Counting the levels of a sum of inverse powers

In the continuum in three dimensions, H = −∇² + V(r) (ħ = 1, mass ½), with V(r) = −4/r + 0.5/r^(3/2). For E = −0.05, −0.09 and −0.2, limit the number N(ℓ) of levels below E with angular momentum ℓ, and the total Σ(2ℓ + 1)N(ℓ).

Limits and their constants are rounded outwards to the digits shown (lower ones down, upper ones up), before being turned into whole counts. The tables' limits and the percentages come from the printed numbers.

In t = ln r, N(ℓ) counts the levels of −d²/dt² − q below −λ², where λ = ℓ + ½ and q = r²(E − V). At E = −0.05, q = −0.5√r + 4r − 0.05r², which peaks at r ≈ 40 and vanishes at 0.0156 and 78.9. As q ≤ 76.85 ≤ 9.5², only ℓ ≤ 8 can count (Hardy). Each nodal interval needs its own share of ∫q₊^p dt, where q₊ = max(q, 0) (Bargmann for p = 1, otherwise Glaser–Martin–Grosse–Thirring):
∫q₊ dt ≈ 151.15, times 1/2, gives N ≤ 75.58/λ
∫q₊² dt ≈ 7790.0, times 3/16, gives N ≤ 1461/λ³
∫q₊⁴ dt ≈ 3.1600×10⁷, times 945/8192, gives N ≤ 3646000/λ⁷
Solvable wells in t, with y ∝ r^b, give both limits. Morse's c + A(2y − y²) has ⌈(√A − √(λ² − c))/|b| − ½⌉ levels. A negative count means none. Interval arithmetic proves:
(a) Aimed at ℓ = 6, y = r/40 allows q ≥ −5.43 + 82(2y − y²), so N ≥ ⌈8.555 − √(λ² + 5.43)⌉.
(b) Aimed at ℓ = 0, y = r/37 allows q ≥ −0.38 + 71(2y − y²), so N ≥ ⌈7.926 − √(λ² + 0.38)⌉.
(c) Aimed at ℓ = 0, y = r/40 allows q ≤ 78(2y − y²), so N ≤ ⌈8.332 − λ⌉.
The table has the three integral limits that depend on λ, which are to be rounded down, and the lettered ones, which are to be rounded up. Then come the range that all the limits prove, and the true N from a validated node count.
ℓ | p=1 | p=2 | p=4 | (a) | (b) | (c) | proved | N
0 | 151.2 | 11700 | 467000000 | 6.17 | 7.13 | 7.84 | 8 | 8
1 | 50.4 | 433 | 214000 | 5.78 | 6.30 | 6.84 | 7 | 7
2 | 30.3 | 93.6 | 5980 | 5.13 | 5.35 | 5.84 | 6 | 6
3 | 21.6 | 34.1 | 567 | 4.35 | 4.37 | 4.84 | 5 | 5
4 | 16.8 | 16.1 | 97.6 | 3.48 | 3.38 | 3.84 | 4 | 4
5 | 13.8 | 8.79 | 23.95 | 2.58 | 2.39 | 2.84 | 3 | 3
6 | 11.7 | 5.32 | 7.44 | 1.64 | 1.39 | 1.84 | 2 | 2
7 | 10.1 | 3.47 | 2.74 | 0.70 | 0.40 | 0.84 | 1 | 1
8 | 8.90 | 2.38 | 1.14 | −0.26 | −0.60 | −0.16 | 0 | 0
The total is exactly 8 + 21 + 30 + 35 + 36 + 33 + 26 + 15 = 204. For ℓ ≤ 8, Bargmann alone allows 1314, and all the integrals 942. Numerically, as λ rises from ½, N drops at λ ≈ 1.11, 2.16, 3.19, 4.21, 5.23, 6.24, 7.25 and 8.26. These have Σλ ≈ 37.65 and Σλ³ ≈ 1449, which are 50% and 99% of their Lieb–Thirring limits, 75.58 and 1461.

At E = −0.09, q = −0.5√r + 4r − 0.09r², which peaks at r ≈ 22 and vanishes at 0.0156 and 43.6. As q ≤ 42.1 ≤ 6.5², only ℓ ≤ 5 can count. The integrals are about 82.316, 2328.7 and 2836400, so N ≤ 41.16/λ, 436.7/λ³ and 327200/λ⁷.
(a) Aimed at ℓ = 4, y = r/22 allows q ≥ −1.94 + 44(2y − y²), so N ≥ ⌈6.133 − √(λ² + 1.94)⌉.
(b) Aimed at ℓ = 0, y = r/20 allows q ≥ −0.31 + 38(2y − y²), so N ≥ ⌈5.664 − √(λ² + 0.31)⌉.
(c) Aimed at ℓ = 0, y = r/22 allows q ≤ 43(2y − y²), so N ≤ ⌈6.058 − λ⌉.
ℓ | p=1 | p=2 | p=4 | (a) | (b) | (c) | proved | N
0 | 82.4 | 3500 | 41900000 | 4.65 | 4.91 | 5.56 | 5–6 | 6
1 | 27.5 | 130 | 19200 | 4.08 | 4.06 | 4.56 | 5 | 5
2 | 16.5 | 27.95 | 537 | 3.27 | 3.10 | 3.56 | 4 | 4
3 | 11.8 | 10.2 | 50.9 | 2.36 | 2.11 | 2.56 | 3 | 3
4 | 9.15 | 4.80 | 8.76 | 1.42 | 1.12 | 1.56 | 2 | 2
5 | 7.49 | 2.63 | 2.15 | 0.45 | 0.13 | 0.56 | 1 | 1
The total, 91, is bracketed by 5 + 15 + 20 + 21 + 18 + 11 = 90 and 6 + 15 + 20 + 21 + 18 + 11 = 91.

At E = −0.2, q = −0.5√r + 4r − 0.2r², which peaks at r ≈ 9.8 and vanishes at 0.0156 and 19.4. As q ≤ 18.43 ≤ 4.5², only ℓ ≤ 3 can count. The integrals are about 35.622, 442.8802 and 103490, so N ≤ 17.82/λ, 83.05/λ³ and 11940/λ⁷.
(a) Aimed at ℓ = 2, y = r/9.8 allows q ≥ −1.58 + 20(2y − y²), so N ≥ ⌈3.972 − √(λ² + 1.58)⌉.
(b) Aimed at ℓ = 0, y = r/9 allows q ≥ −0.27 + 17(2y − y²), so N ≥ ⌈3.623 − √(λ² + 0.27)⌉.
(c) Aimed at ℓ = 0, y = r/9.8 allows q ≤ 19(2y − y²), so N ≤ ⌈3.859 − λ⌉.
ℓ | p=1 | p=2 | p=4 | (a) | (b) | (c) | proved | N
0 | 35.7 | 665 | 1530000 | 2.61 | 2.90 | 3.36 | 3–4 | 4
1 | 11.9 | 24.7 | 699 | 2.01 | 2.03 | 2.36 | 3 | 3
2 | 7.13 | 5.32 | 19.6 | 1.17 | 1.06 | 1.36 | 2 | 2
3 | 5.10 | 1.94 | 1.86 | 0.25 | 0.08 | 0.36 | 1 | 1
The total, 30, is bracketed by 3 + 9 + 10 + 7 = 29 and 4 + 9 + 10 + 7 = 30.